C–H stretches of acrylic acid with 2 quanta

In acrylic acid (SMILES C=CC(=O)O), with the dihedrals O(terminal)–C–C–C near 0° and O–C–O–H near 0°, take 2 C–H bonds that share their C atom, namely those of the CH₂ group, and no other motion. With Δrᵢ a bond's extension and Morse parameters a = (1.91, 1.9) Å⁻¹, let xᵢ = aᵢΔrᵢ ∈ ℝ, pᵢ = −i∂/∂xᵢ and yᵢ = 1 − exp(−xᵢ). Masses, angles and B3LYP/def2-SVP force constants, rounded, give in cm⁻¹

H = 66.1p₁² + 65.5p₂² − 4.84p₁p₂ + 39000y₁² + 39200y₂² − 20y₁y₂.

With eigenvalues E₀ ≤ E₁ ≤ … counted by multiplicity, enclose the cluster E₃ to E₅, in which the bonds share 2 quanta. All claims are about this model, not about experiment.

Bounds, including derived ones and the highest Ritz value, are rounded outwards (lower ones down, upper ones up), and the fraction paid for each cross term is rounded up. Percentages come from the printed numbers.

Uncoupled, the Morse levels are 3211.168(v + ½) − 66.1(v + ½)² for bond 1 and 3204.746(v + ½) − 65.5(v + ½)² for bond 2. In products of those states the cluster's diagonal energies are 9200.8 for |20⟩; 9327.7 for |11⟩; 9191.5 for |02⟩. Moving one quantum gives elements such as ⟨20|H|11⟩ = −76.3; for harmonic bonds 1 and 2 with a single quantum it would be −2.42·24.38 − 10/24.38 = −59.4, where 24.38 is the geometric mean of √(39000/66.1) and √(39200/65.5). The eigenvalues of this block are the usual local-mode estimate, and are not bounds.

To count levels, pay for each cross term out of its two squares (2|ab| ≤ a² + b²). That leaves 0.963 of the pᵢ² terms and 0.999 of the yᵢ² terms, so H is at least a sum of Morse oscillators with levels 3149.625(v + ½) − 63.6543(v + ½)² for bond 1 and 3143.327(v + ½) − 63.0765(v + ½)² for bond 2. It gives E₃ ≥ 9022.9, which is 109 too low. But it has just 6 states with at most 2 quanta, and the lowest of the others, |03⟩, proves E₆ ≥ 11787.8.

That is 2400 above the highest Ritz value in those 6 products, 9388.12, so Temple's inequality, with that Ritz vector's variance, gives E₅ ≥ 9383.44. For the other levels it would divide by spacings inside the cluster. Lehmann's method needs only the outer gap: if (H − λ)(H − 11787.8) is negative on a j-dimensional space, then E_(6−j) > λ. The table gives the distance between Lehmann's and Ritz's bounds before rounding, for three levels and for the widest in the cluster, which is also given relative to the cluster's spread of 254.

quanta in the basis | functions | E₀ | E₃ | E₅ | widest | widest/spread | time
≤ 2 | 6 | 0.031 | 3.9 | 4.7 | 4.7 | 1.9% | 20 ms
≤ 4 | 15 | 0.00018 | 0.70 | 0.29 | 0.70 | 0.28% | 20 ms
≤ 6 | 28 | 2.8×10⁻⁶ | 0.0082 | 0.0044 | 0.0082 | 0.0032% | 20 ms
≤ 8 | 45 | 1.4×10⁻⁷ | 0.00017 | 0.00012 | 0.00017 | 6.7×10⁻⁵% | 30 ms

The best enclosures are 3174.52836 ≤ E₀ ≤ 3174.52837 and the following. The last column is the Ritz state's weight on products with all quanta in one bond, uncertified.

level | enclosure | block's eigenvalue | which is | weight
E₃ | [9132.02344, 9132.02362] | 9133.59 | too high | 0.76
E₄ | [9197.01244, 9197.01262] | 9198.64 | too high | 1.00
E₅ | [9386.15769, 9386.15782] | 9387.73 | too high | 0.24

The same calculation encloses the lower clusters. The lowest 2 levels of a cluster span [111.68, 111.69] with 1 quantum and [64.988, 64.990] with 2. So for these C–H bonds the span provably shrinks from 1 to 2 quanta.

Gaps and ratios use the printed bounds unless stated. Intermediate decimals and uncertified values are each rounded from full precision.